Li₂⁵⁺ at a bond length of 0.6: from a local energy fitted at a few configurations to a proof

An electron moves around two fixed nuclei on the z axis: A, of charge 3, at z = −0.3, and B, of charge 3, at z = 0.3. Its distances are a from A and b from B. E is the ground-state energy. In atomic units, without the constant Coulomb energy between A and B,
  H = −∇²/2 + V, with V = −3/a − 3/b.
A large variational calculation gives E ≈ −10.40228 (computed), and the continuum starts at 0. The task is to prove a lower bound without a basis set.

Use the prolate spheroidal coordinates λ = 5(a + b)/3 and μ = 5(a − b)/3, and let p = λ² − μ², so that λ ≥ 1, −1 ≤ μ ≤ 1 and V = −20λ/p. The lowest state is unique and has no nodes, so it is a function of λ and μ that is even in μ. With Δ = ∇²,
  |∇λ|² = 100(λ² − 1)/(9p), |∇μ|² = 100(1 − μ²)/(9p), ∇λ·∇μ = 0, Δλ = 200λ/(9p), Δμ = −200μ/(9p).

The local energy of φ = exp(−S) is
  W = Hφ/φ = V + ΔS/2 − |∇S|²/2.
For any state ψ of this form, integration by parts gives ⟨ψ|H − W|ψ⟩ = ∫|∇ψ − ψ∇φ/φ|²/2 ≥ 0, so E ≥ inf W (Barta's inequality). Here S must be finite inside the region. It may have cusps, but no kink across a surface, which would add a delta function to W. It is easy to choose the coefficients that maximize the lowest W on a sample of configurations, but that proves nothing, since the optimum tends to push W down wherever it is not sampled. So minimize W numerically to find a counterexample, a simple configuration where W is lower, add it to the sample, and optimize again. The coefficients are rounded one at a time, optimizing the rest again. Rounding can lower W a little. The final bound is a round number just below inf W, and its gap to E comes from the printed numbers. Where W can diverge, the constraint is that its leading coefficient is not negative. Limits are for ε → 0⁺.

Take S = αλ + βμ² + γλ/(2 + λ), for which
  W = 100β(1 − μ²)/(9p) + 20(5α − 9)λ/(9p) − 200βμ²/(9p) − 200β²μ²(1 − μ²)/(9p) + 100γλ/(9p(2 + λ)) − 100γ(λ² − 1)/(9p(2 + λ)²) − 100γλ²/(9p(2 + λ)²) + 100γλ(λ² − 1)/(9p(2 + λ)³) − 50(α + γ/(2 + λ) − γλ/(2 + λ)²)²(λ² − 1)/(9p).
The last two terms of S were picked by scanning about 19 simple ones, with constants sized from the variational wave function. That scan already optimized S over all configurations, and proved E ≥ −10.546 with
  S = 1.342λ − 0.32μ² − 0.56λ/(2 + λ).
Here the coefficients are found again from a sample, and the known optimum's gap to E sets how finely to round, and when to stop.

Begin with a sample of typical configurations, drawn at random from the variational wave function and moved to the nearest points of a coarse grid:
  λ = 1.5, μ = 1 (on the axis, 0.15 from B): W ≈ −24 + 13.333α − 17.778β + 1.6586γ − (2.357α + 0.38482γ)²
  λ = 1.2, μ = 0 (in the midplane): W ≈ −16.667 + 9.2593α + 7.716β + 1.6012γ − (1.3029α + 0.25447γ)²
  λ = 1.2, μ = 1 (on the axis, 0.060 from B): W ≈ −54.545 + 30.303α − 50.505β + 5.2404γ − (2.357α + 0.46036γ)²
  λ = 2, μ = 0.5 (0.45 from B): W = −40α²/9 − 10αγ/9 − 10β²/9 − 5γ²/72 + 160α/27 + 20β/27 + 25γ/54 − 32/3

Round 1. The best coefficients for the sample are about γ = −8.4, β = −0.301 and α = 2.584, and the lowest W in it is then −10.025. That is above the computed E, so W must be lower somewhere else.
A counterexample is λ = 1, μ = 1 − ε (at B), where
  εW → 50α/9 − 100β/9 + 100γ/81 − 10.
With these coefficients that is −2.7, so W → −∞. Add it to the sample.

Round 2. The best coefficients for the sample are about γ = −0.51, β = −0.309 and α = 1.296, and the lowest W in it is then −10.306. That is above the computed E, so W must be lower somewhere else.
A counterexample is λ = 1, μ = 0.97 (between A and B, 0.0090 from B), where
  W ≈ −338.409 + 188.005α − 342.677β + 41.7789γ − (4.57262β)².
With these coefficients that is −12.17. Add it to the sample.

Round 3. The best coefficients for the sample are about γ = −0.34, β = −0.31 and α = 1.267, and the lowest W in it is then −10.318. That is above the computed E, so W must be lower somewhere else.
A counterexample is λ = 1, μ = 0.9 (between A and B, 0.030 from B), where
  W = −18β² + 10000α/171 − 14300β/171 + 20000γ/1539 − 2000/19.
With these coefficients that is −11.39. Add it to the sample.

Round 4. The best coefficients for the sample are about γ = −0.14, β = −0.314 and α = 1.236, and the lowest W in it is then −10.349. That is above the computed E, so W must be lower somewhere else.
A counterexample is λ = 1, μ = 0.8 (between A and B, 0.060 from B), where
  W = −128β²/9 + 2500α/81 − 2300β/81 + 5000γ/729 − 500/9.
With these coefficients that is −10.854. Add it to the sample.

Round 5. The best coefficients for the sample are about γ = 0.054, β = −0.318 and α = 1.206, and the lowest W in it is then −10.380. That is above the computed E, so W must be lower somewhere else.
A counterexample is λ = 1.2, μ = 0.7 (0.15 from B), where
  W ≈ −25.263 + 14.035α − 5.4971β + 2.4271γ − (1.6041α + 0.3133γ)² − (2.4178β)².
With these coefficients that is −10.857. Add it to the sample.

Round 6. The best coefficients for the sample are about γ = −0.93, β = −0.359 and α = 1.3953, and the lowest W in it is then −10.509.
A counterexample is λ = 1, μ = 0.5 (between A and B, 0.15 from B), where
  W = −50β²/9 + 400α/27 + 100β/27 + 800γ/243 − 80/3.
With these coefficients that is −11.103. Add it to the sample.

Round 7. The best coefficients for the sample are about γ = −0.7, β = −0.323 and α = 1.366, and the lowest W in it is then −10.516.
A counterexample is λ = 5, μ = 1 (on the axis, 1.2 from B), where
  W ≈ −4.167 + 2.315α − 0.9259β + 0.02969γ − (2.357α + 0.09621γ)².
With these coefficients that is −10.664. Add it to the sample.

Round 8. The best coefficients for the sample are about γ = −0.62, β = −0.33 and α = 1.351, and the lowest W in it is then −10.521.
A counterexample is λ = 1, μ = 0.6 (between A and B, 0.12 from B), where
  W = −8β² + 625α/36 − 25β/18 + 625γ/162 − 125/4.
With these coefficients that is −10.600. Add it to the sample.

Round 9. The best coefficients for the sample are about γ = −0.6, β = −0.32 and α = 1.35, and the lowest W in it is then −10.524.
A counterexample is λ = 3, μ = 0.7 (0.69 from B), where
  W ≈ −7.0505 + 3.917α − 0.61366β + 0.14623γ − (2.2853α + 0.18282γ)² − (0.80782β)².
With these coefficients that is −10.574. Add it to the sample.

Round 10. The best coefficients for the sample are about γ = −0.55, β = −0.33 and α = 1.34, and the lowest W in it is then −10.529.
A counterexample is λ = 2, μ = 0.6 (0.42 from B), where
  W ≈ −10.989 + 6.105α − 0.2442β + 0.47695γ − (2.1398α + 0.26748γ)² − (1.186β)².
With these coefficients that is −10.543. Add it to the sample.

Round 11. The best coefficients for the sample are about γ = −0.57, β = −0.325 and α = 1.343, and the lowest W in it is then −10.536.
No configuration is much lower now. With S = 1.343λ − 0.325μ² − 0.57λ/(2 + λ), the inequality W ≥ −10.554, with its denominators cleared, was verified rigorously for all configurations by Bernstein subdivision. That proves E ≥ −10.554, which leaves a gap of 0.15 to the computed E. This bound is worse than the −10.546 that the scan had already proved. Without rounding, the lowest W in the sample could reach −10.534 (computed). So no coefficients can give more than about that, and the rest of the gap needs more terms.